Quantum Max Cut on a graph with 9 vertices and 17 edges

On 9 qubits, hᵢⱼ = (1 − SWAPᵢⱼ)/2 projects on a singlet. Bound the top eigenvalue λ of Σ hᵢⱼ over the 17 edges 1–2, 1–4, 1–8, 2–3, 2–9, 3–4, 3–9, 4–5, 4–6, 4–7, 5–6, 5–9, 6–7, 6–8, 7–8, 7–9, 8–9.

Bounds are rounded outwards (lower ones down, upper ones up). Percentages come from the printed bounds, and the share of λ that the matching achieves is rounded down.

Any state's score bounds λ from below. A maximum cut, {1,3,6,7,9} | {2,4,5,8}, misses 3–9, 4–5, 6–7, 7–9, and scores 13/2 as a product state. Singlets on the matching 1–2, 3–9, 4–7, 5–6 leave 1/4 on the other edges, and score 4 + 13/4 = 7.25.

From above, a star of d edges has Σh ≤ (d+1)/2, so the positive parts of 2⟨h⟩ − 1 form a fractional matching. Its dual, yᵢ + yⱼ ≥ 1 with y = 1/2 on every vertex, gives λ ≤ (17 + 4.5)/2 = 10.75.

Squares of Hermitian operators are nonnegative, and expand by h² = h and {hᵢⱼ, hᵢₖ} = (hᵢⱼ + hᵢₖ − hⱼₖ)/2.
  (7 − 4(h₁₂ + h₁₈) − 2h₁₄)² = 49 − 28(h₁₂ + h₁₈) − 16h₁₄ − 4(h₂₄ + h₄₈) − 8h₂₈, weight 3
  (5 − (h₁₄ + h₄₅ + h₄₆) − 3h₃₄ − 2h₄₇)² = 25 − 5.5(h₁₄ + h₄₅ + h₄₆) − 13.5h₃₄ − 10h₄₇ − 1.5(h₁₃ + h₃₅ + h₃₆) − 0.5(h₁₅ + h₁₆ + h₅₆) − (h₁₇ + h₅₇ + h₆₇) − 3h₃₇, weight 4
  (6 − (h₁₄ + h₄₆) − 3(h₃₄ + h₄₇) − 2h₄₅)² = 36 − 6.5(h₁₄ + h₄₆) − 16.5(h₃₄ + h₄₇) − 12h₄₅ − 1.5(h₁₃ + h₁₇ + h₃₆ + h₆₇) − (h₁₅ + h₅₆) − 0.5h₁₆ − 3(h₃₅ + h₅₇) − 4.5h₃₇, weight 2
  (2 − (h₄₅ + h₅₆ + h₅₉))² = 4 − 2(h₄₅ + h₅₆ + h₅₉) − 0.5(h₄₆ + h₄₉ + h₆₉), weight 14
  (8 − 3h₄₆ − 4(h₅₆ + h₆₇ + h₆₈))² = 64 − 21h₄₆ − 26(h₅₆ + h₆₇ + h₆₈) − 6(h₄₅ + h₄₇ + h₄₈) − 8(h₅₇ + h₅₈ + h₇₈), weight 2
  (2 − (h₅₉ + h₇₉ + h₈₉))² = 4 − 2(h₅₉ + h₇₉ + h₈₉) − 0.5(h₅₇ + h₅₈ + h₇₈), weight 27
  (3 − 2(h₂₃ + h₂₉ + h₃₉))² = 9 − 6(h₂₃ + h₂₉ + h₃₉), weight 14
  (3 − 2(h₆₇ + h₆₈ + h₇₈))² = 9 − 6(h₆₇ + h₆₈ + h₇₈), weight 4
  (3 − 2(h₇₈ + h₇₉ + h₈₉))² = 9 − 6(h₇₈ + h₇₉ + h₈₉), weight 5
The weighted sum is ≥ 0, with constant 3×49 + 4×25 + 2×36 + 14×4 + 2×64 + 27×4 + 14×9 + 4×9 + 5×9 = 818. Dropping non-edges, each coefficient of −h should reach 84:
  1–2: 3×28 = 84
  1–4: 3×16 + 4×5.5 + 2×6.5 = 83, short by 1
  1–8: 3×28 = 84
  2–3: 14×6 = 84
  2–9: 14×6 = 84
  3–4: 4×13.5 + 2×16.5 = 87
  3–9: 14×6 = 84
  4–5: 4×5.5 + 2×12 + 14×2 + 2×6 = 86
  4–6: 4×5.5 + 2×6.5 + 14×0.5 + 2×21 = 84
  4–7: 4×10 + 2×16.5 + 2×6 = 85
  5–6: 4×0.5 + 2×1 + 14×2 + 2×26 = 84
  5–9: 14×2 + 27×2 = 82, short by 2
  6–7: 4×1 + 2×1.5 + 2×26 + 4×6 = 83, short by 1
  6–8: 2×26 + 4×6 = 76, short by 8
  7–8: 2×8 + 27×0.5 + 4×6 + 5×6 = 83.5, short by 0.5
  7–9: 27×2 + 5×6 = 84
  8–9: 27×2 + 5×6 = 84
Since h ≤ 1, λ ≤ (818 + 12.5)/84 < 9.8870.

Diagonalization certifies 8.96636 ≤ λ ≤ 8.96637. Measured from the lower end, the stars are 20% off and these squares 10%. At level k of a hierarchy, a semidefinite program finds the best sum of squares of degree-k polynomials in Paulis or swaps:
  Pauli level 1 (36 moments): λ ≤ 12.6563, 41% off
  swap level 1 (414 moments): λ ≤ 9.1884, 2.5% off
  Pauli level 2 (414 moments, 0.2 s): λ ≤ 9.0883, 1.4% off
  swap level 1 plus products of two edges (1585 moments, 4 s): λ ≤ 8.96637, <0.001% off

Uncertified ⟨h⟩ at swap level 1 (in brackets, the top eigenstate): 0.72 (0.78) on 1–2, 0.52 (0.53) on 1–4, 0.66 (0.54) on 1–8, 0.66 (0.53) on 2–3, 0.38 (0.40) on 2–9, 0.68 (0.71) on 3–4, 0.38 (0.41) on 3–9, 0.41 (0.45) on 4–5, 0.27 (0.28) on 4–6, 0.63 (0.57) on 4–7, 0.69 (0.60) on 5–6, 0.70 (0.66) on 5–9, 0.47 (0.47) on 6–7, 0.64 (0.72) on 6–8, 0.30 (0.17) on 7–8, 0.58 (0.57) on 7–9, 0.48 (0.56) on 8–9. The relaxation puts 12.236 on the 36 pairs within {1…9}, where a total spin ≥ 1/2 allows (9 − 1)(9 + 3)/8 = 12. That constraint alone gives 9.1200, closing 31% of the gap.

Total spin 9/2 scores 0. For each lower total spin S, the top eigenvalue, and its bound from swap level 1 with ⟨hS²⟩ = S(S+1)⟨h⟩ imposed:
  S = 7/2, irrep [8,1], dimension 9 − 1 = 8: 3.439; bound 3.443
  S = 5/2, irrep [7,2], dimension 36 − 9 = 27: 6.275; bound 6.337
  S = 3/2, irrep [6,3], dimension 84 − 36 = 48: 8.017; bound 8.171
  S = 1/2, irrep [5,4], dimension 126 − 84 = 42: 8.966; bound 9.105
Only S = 1/2 has a bound reaching λ.

By the printed squares alone, the matching achieves 7.25/9.8870 ≥ 73.3% of λ.